Weighted clusters for the spin-1/2 ring-exchange model on the breathing pyrochlore lattice, J = (1, 0.2), K = 0.2

Spins 1/2 sit on the infinite breathing pyrochlore lattice. Its 3D cell has four sites (A1 to A4), and A2(0,0,1) is A2 shifted by (0,0,1) cells. Each cell's twelve bonds form two symmetry classes:
class 1, J₁ = 1: A1–A2, A1–A3, A1–A4, A2–A3, A2–A4, A3–A4 (making tetrahedra)
class 2, J₂ = 0.2: A1–A2(0,0,1), A1–A3(0,−1,0), A1–A4(−1,0,0), A2–A3(0,−1,−1), A2–A4(−1,0,−1), A3–A4(−1,1,0) (making tetrahedra)
H = Σ J Sᵢ·Sⱼ + K Σ R counts each bond once, with K = 0.2 and ħ = 1. Each cell has a term R on the rings A1–A2–A3–A4, A1–A2–A4–A3 and A1–A3–A2–A4. It is the cyclic permutation of the four spins plus its inverse. Bound the ground-state energy per site, e.

Bounds are rounded outwards (lower ones down, upper ones up). Gaps and percentages come from the printed numbers.

Let c₁, c₂ be the means of ⟨S·S⟩ over each class and r that of ⟨R⟩ over the rings. Then e = 1.5 c₁ + 0.3 c₂ + 0.15 r. One bond has S·S = −3/4, 1/4 at total spin 0, 1, with levels −0.75, 0.25 in class 1; −0.15, 0.05 in class 2. R lies between −2 and 2. Term by term, e ≥ −(3/2) × 0.75 − (3/2) × 0.15 − (3/4) × 0.4 = −1.6500.

Any state bounds e from above. These repeat a unit along the given cell vectors, perhaps with commuting or disjoint gates on top, so that interval arithmetic can evaluate them on the infinite lattice.
optimized unit | repeated by | e ≤
four unentangled spins | (1,0,0) (0,1,0) (0,0,1) | −0.1833
one 8-site cluster | (1,0,0) (0,1,2) (0,1,0) | −0.3758
one 8-site cluster joined by two 4-site gates | (1,0,0) (1,−1,1) (0,1,1) | −0.3758

For Anderson's cluster bound, spread one cell's total couplings, 6 for c₁, 1.2 for c₂ and 0.6 for r, over the matching terms in a cluster, to make an operator W. Averaged over its symmetry copies, ⟨W⟩ = 4e in the ground state, so e ≥ λ/4 for its lowest eigenvalue λ. The weights can be tuned, and other terms added with weights that cancel over equivalent places, since neither changes that average. These are six of 44 clusters tried with tuned weights, each the best trade-off of bound and simplicity in its size range, except III, picked as a weaker contrast:
I, A1 with its six neighbours: A1, A2, A3, A4, A2(0,0,1), A3(0,−1,0), A4(−1,0,0)
II, A1 with its six neighbours and one further site: A1, A2, A3, A4, A2(0,0,1), A3(0,−1,0), A4(−1,0,0), A1(0,0,−1)
III, a class-1 bond with four of its eight neighbours and two further sites: A1, A2, A3, A4, A1(0,0,−1), A2(0,0,1), A3(1,−1,0), A4(−1,1,0)
IV, A1 with its six neighbours and three further sites: A1, A2, A3, A4, A2(0,0,1), A3(0,−1,0), A4(−1,0,0), A1(1,0,0), A1(0,1,0), A1(0,0,−1)
V, A1 with three of its six neighbours and nine further sites: A1, A2, A3, A4, A1(1,0,0), A1(0,1,0), A1(0,0,−1), A2(1,0,1), A2(0,1,1), A3(1,−1,0), A3(0,−1,−1), A4(−1,1,0), A4(−1,0,−1)
VI, a class-1 tetrahedron with its twelve neighbours: A1, A2, A3, A4, A1(1,0,0), A1(0,1,0), A1(0,0,−1), A2(0,0,1), A3(0,−1,0), A4(−1,0,0), A2(1,0,1), A2(0,1,1), A3(1,−1,0), A3(0,−1,−1), A4(−1,1,0), A4(−1,0,−1)

The table has certified lower bounds on e, with the number of free weights in brackets. The gap is from a row's best bound to the best trial state's energy, relative to 0.4133, that state's depth below the infinite-temperature energy 0.0375.
cluster | sites | bonds by class | equal weights | tuned weights | added pair terms | added four-site terms | gap | seconds
I | 7 | 6+6 | −0.4162 | −0.3942 (2) | none free | none free | 4.5% | <0.1
II | 8 | 6+7 | −0.4188 | −0.3942 (7) | −0.3942 (12) | −0.3942 (57) | 4.5% | 0.3
III | 8 | 6+4 | −0.4669 | −0.4669 (1) | none free | −0.4669 (2) | 22% | 0.3
IV | 10 | 6+9 | −0.4190 | −0.3942 (3) | −0.3942 (5) | −0.3942 (15) | 4.5% | 0.4
V | 13 | 6+18 | −0.4150 | −0.3933 (4) | −0.3932 (9) | −0.3931 (144) | 4.2% | 45
VI | 16 | 6+24 | −0.4149 | −0.3931 (1) | none free | not run | 4.2% | 14
On V, tuned weights close 55% of the gap from −0.4150, added pair terms 0.26% and added four-site terms 0.26%. The 7 sites of I beat the 8 of III by 0.0727.

Number the sites of I from 1 to 7. Each row's terms share its weight evenly.
for | terms | equal weight | mean in a ground state of that W | tuned weight
c₁ | 1–2, 1–3, 1–4 | 3 | −0.241 | 3.86
c₁ | 2–3, 2–4, 3–4 | 3 | −0.250 | 2.14
c₂ | 1–5, 1–6, 1–7 | 0.6 | −0.052 | 1.006
c₂ | 5–6, 5–7, 6–7 | 0.6 | −0.250 | 0.194
r | 1–2–3–4, 1–2–4–3, 1–3–2–4 | 0.6 | −0.018 | 0.6
Equal weights let c₂ be −0.250 on 5–6 but −0.052 on the equivalent 1–5. Tuning gives these two terms the weights 0.065 and 0.34, and both means become −0.109 in a mixture of the tuned W's lowest states. For total Sᶻ = 1/2, 3/2, 5/2, 7/2, W's lowest levels are −1.5767, −1.5764, −1.5764, 3.0000. With these rounded weights, interval Cholesky factorization proves W ≥ −1.5768, so e ≥ −0.3942.

The best lower bound is the table's entry for V with added four-site terms, whose certificate isn't printed. So −0.3931 ≤ e ≤ −0.3758, which is 0.1925 to 0.2098 below the unentangled state's −0.1833. Diagonalizing 20 sites with periods (1,0,2) (1,−1,−1) (0,2,1) gives an uncertified −0.3874.
uncertified mean | optimum of cluster V | best trial state | difference × coefficient in e
c₁ | −0.2351 | −0.2490 | −0.0209
c₂ | −0.1054 | −0.0059 | 0.0299
r | −0.0593 | −0.0041 | 0.0083
The last column adds up to 0.0173, which is cluster V's gap.

Retuning cluster V, without added terms, at other values of K gives these bounds, beside its uncertified means:
K | e ≥ | c₁ | c₂ | r
−0.4 | −0.3825 | −0.25 | −0.05 | −0.01
−0.2 | −0.3842 | −0.25 | −0.06 | −0.02
0 | −0.3873 | −0.24 | −0.08 | −0.03
0.4 | −0.4108 | −0.19 | −0.18 | −0.23
0.6 | −0.4799 | −0.10 | −0.20 | −0.61
1 | −0.6743 | −0.08 | −0.17 | −0.66
Used as a trial state at another K, the original ground state has energy e + (0.75 r)(K − 0.2), which can't be below that row's bound. Since e ≤ −0.3758, K = 0.4 gives r ≥ (−0.4108 + 0.3758)/0.15 ≥ −0.234 and K = −0.4 gives r ≤ (−0.3825 + 0.3758)/(−0.45) ≤ 0.015.